Heat-bath dynamics of sequences of 5 letters with forbidden neighbours

Each site of an infinite chain holds one of a, b, c, d, e. There may be no string bb, cc, dd, de, ed or ee. All allowed configurations have equal weight. At rate 1 each site is redrawn given all the others. Bound the generator's gap Δ in equilibrium.

All bounds are rounded outwards (lower ones down, upper ones up). The percentage width comes from the printed bounds, as does the percentage after “at least”, which is rounded down.

Minus the generator is H = Σhᵢ, with projectors hᵢ = 1 − (conditional average over site i). In each context, with a dot for that site, the odds of a:b:c:d:e are
1:1:1:1:1 in a·a
1:0:1:1:1 in a·b b·a b·b
1:1:0:1:1 in a·c c·a c·c
1:1:1:0:0 in a·d a·e d·a d·d d·e e·a e·d e·e
1:0:0:1:1 in b·c c·b
1:0:1:0:0 in b·d b·e d·b e·b
1:1:0:0:0 in c·d c·e d·c e·c
The moves connect all fillings of 2 or more sites, so only constants are invariant.

Path coupling gives Δ ≥ κ if a one-site difference between two copies always heals faster, by κ, than it spreads. The same update rule extends to forbidden configurations, so the copies may pass through those. The difference heals at rate 1, and spreads at the total variation by which it shifts a neighbour's law. When the site beyond is a, b, c, d, e, that is:
difference | either side | worst total
a/b | 1/5, 0, 1/4, 1/3, 1/3 | 2/3
a/c | 1/5, 1/4, 0, 1/3, 1/3 | 2/3
a/d | 2/5, 1/2, 1/2, 0, 0 | 1
a/e | 2/5, 1/2, 1/2, 0, 0 | 1
b/c | 1/4, 1/4, 1/4, 1/2, 1/2 | 1
b/d | 1/2, 1/2, 2/3, 1/3, 1/3 | 4/3
b/e | 1/2, 1/2, 2/3, 1/3, 1/3 | 4/3
c/d | 1/2, 2/3, 1/2, 1/3, 1/3 | 4/3
c/e | 1/2, 2/3, 1/2, 1/3, 1/3 | 4/3
d/e | 0, 0, 0, 0, 0 | 0
So κ = 1 − 4/3 = −1/3, which fails.

H² is H plus anticommutators, and only nearby ones can be negative. They obey {hᵢ,hⱼ} ≥ −c(hᵢ + hⱼ), with c the largest canonical correlation below 1 between the two sites, given the rest. The leading cases, one for each nonzero value:
context | joint weights | c²
a··a | [[1,1,1,1,1], [1,0,1,1,1], [1,1,0,1,1], [1,1,1,0,0], [1,1,1,0,0]] | (16x − 1)(3600x² − 849x + 4) = 0, x = 0.231
a··b | [[1,0,1,1,1], [1,0,1,1,1], [1,0,0,1,1], [1,0,1,0,0], [1,0,1,0,0]] | 360x² − 107x + 2 = 0, x = 0.277
a··d | [[1,1,1,0,0], [1,0,1,0,0], [1,1,0,0,0], [1,1,1,0,0], [1,1,1,0,0]] | (40x − 1)(8x − 1) = 0, x = 1/8
b··b | [[1,0,1,1,1], [0,0,0,0,0], [1,0,0,1,1], [1,0,1,0,0], [1,0,1,0,0]] | 144x² − 57x + 1 = 0, x = (19 + 3√33)/96
b··c | [[1,1,0,1,1], [0,0,0,0,0], [1,1,0,1,1], [1,1,0,0,0], [1,1,0,0,0]] | 1/4
b··d | [[1,1,1,0,0], [0,0,0,0,0], [1,1,0,0,0], [1,1,1,0,0], [1,1,1,0,0]] | 1/12
So c ≤ 0.615: H² ≥ (1 − 2c)H has coefficient −0.23 and fails.

The transfer matrix on a, b, c, d, e is [[1,1,1,1,1], [1,0,1,1,1], [1,1,0,1,1], [1,1,1,0,0], [1,1,1,0,0]]. From (x + 1)x(x³ − 2x² − 7x − 2) = 0 its top eigenvalue is 3.917, with eigenvector (1, 0.7966, 0.7966, 0.6620, 0.6620). Unrounded, these give P(a) = 0.318, P(b) = 0.202, P(c) = 0.202, P(d) = 0.139, P(e) = 0.139.

Upper bounds. A test function Σₓe^(ikx)uₓ gives Δ ≤ f/S, its Dirichlet form over its variance, per site. Below, [w] is 1 where the string w occurs and 0 elsewhere. For u = [d] at k = π, f sums probability × rate × |change|² over one direction of each move that contributes: a(d→a)a 0.02072 × 1/5 × 1; a(d→a)b 0.01650 × 1/4 × 1; a(d→a)c 0.01650 × 1/4 × 1; a(d→b)a 0.02072 × 1/5 × 1; a(d→b)c 0.01650 × 1/4 × 1; a(d→c)a 0.02072 × 1/5 × 1; a(d→c)b 0.01650 × 1/4 × 1; a(e→d)a 0.02072 × 1/5 × 1; a(e→d)b 0.01650 × 1/4 × 1; a(e→d)c 0.01650 × 1/4 × 1; b(d→a)a 0.01650 × 1/4 × 1; b(d→a)b 0.01315 × 1/4 × 1; b(d→a)c 0.01315 × 1/3 × 1; b(d→c)a 0.01650 × 1/4 × 1; b(d→c)b 0.01315 × 1/4 × 1; b(e→d)a 0.01650 × 1/4 × 1; b(e→d)b 0.01315 × 1/4 × 1; b(e→d)c 0.01315 × 1/3 × 1; c(d→a)a 0.01650 × 1/4 × 1; c(d→a)b 0.01315 × 1/3 × 1; c(d→a)c 0.01315 × 1/4 × 1; c(d→b)a 0.01650 × 1/4 × 1; c(d→b)c 0.01315 × 1/4 × 1; c(e→d)a 0.01650 × 1/4 × 1; c(e→d)b 0.01315 × 1/3 × 1; c(e→d)c 0.01315 × 1/4 × 1. S is the Fourier sum of the covariances at all distances, and both come from unrounded values. The best few distinct bounds from each length of string, with k the best multiple of π/2 or π/3 for each u:
u | mean | covariance at distance 0, 1, … | k | S | f | Δ ≤
[b] | 0.202 | 0.161, −0.0407, 0.0119 | π | 0.2778 | 0.1338 | 0.482
[d] | 0.139 | 0.120, −0.0194, 0.00783 | π | 0.1851 | 0.1033 | 0.559
[b] − [c] | 0 | 0.403, −0.103, 0.0263 | π | 0.680 | 0.337 | 0.496
[b] − [d] | 0.0624 | 0.337, −0.0895, 0.0322 | π | 0.6203 | 0.2685 | 0.433
[bc] | 0.0515 | 0.0488, −0.00265, 0.000704 | π | 0.0556 | 0.0663 | 1.20
[bd] | 0.0428 | 0.0410, −0.00183, 0.000957 | π | 0.0479 | 0.0577 | 1.21
Optimizing u on 2, 3, 4 sites (14, 56, 218 parameters, 0.1 s) gives Δ ≤ 0.276, 0.261, 0.261 at k = π.

Lower bounds. Let εₘ be the least nonzero level of m consecutive terms with the worst fixed boundary. Terms more than 1 apart commute, so their products are ≥ 0, and ‖h‖ ≤ 1. Squaring the block and adding its translates, as Knabe did, then gives Δ ≥ (mεₘ − 1)/(m − 1). Gosset and Mozgunov's weights j(m + 1 − j) on the terms give (25/21)(ε₄ − 1/5) at m = 4. A semidefinite program also finds a γ for which H² − γH splits into positive m-term pieces and positive distant products, so Δ ≥ γ.
m | largest matrix | εₘ ≥ | that boundary | Knabe | Gosset–Mozgunov | unknowns in the program | γ | seconds
2 | 19 | 0.3856 | b…b | none | none | 84 | fails (≈ −0.061) | 0.06
3 | 75 | 0.3696 | b…c | 0.0544 | 0.0966 | 1669 | 0.229 | 2
4 | 293 | 0.3370 | b…b | 0.116 | 0.163 | – | not run | 0.2

So 0.229 ≤ Δ ≤ 0.261, a width of 12% of the upper bound. The level ε₄ exceeds Δ by at least 29%.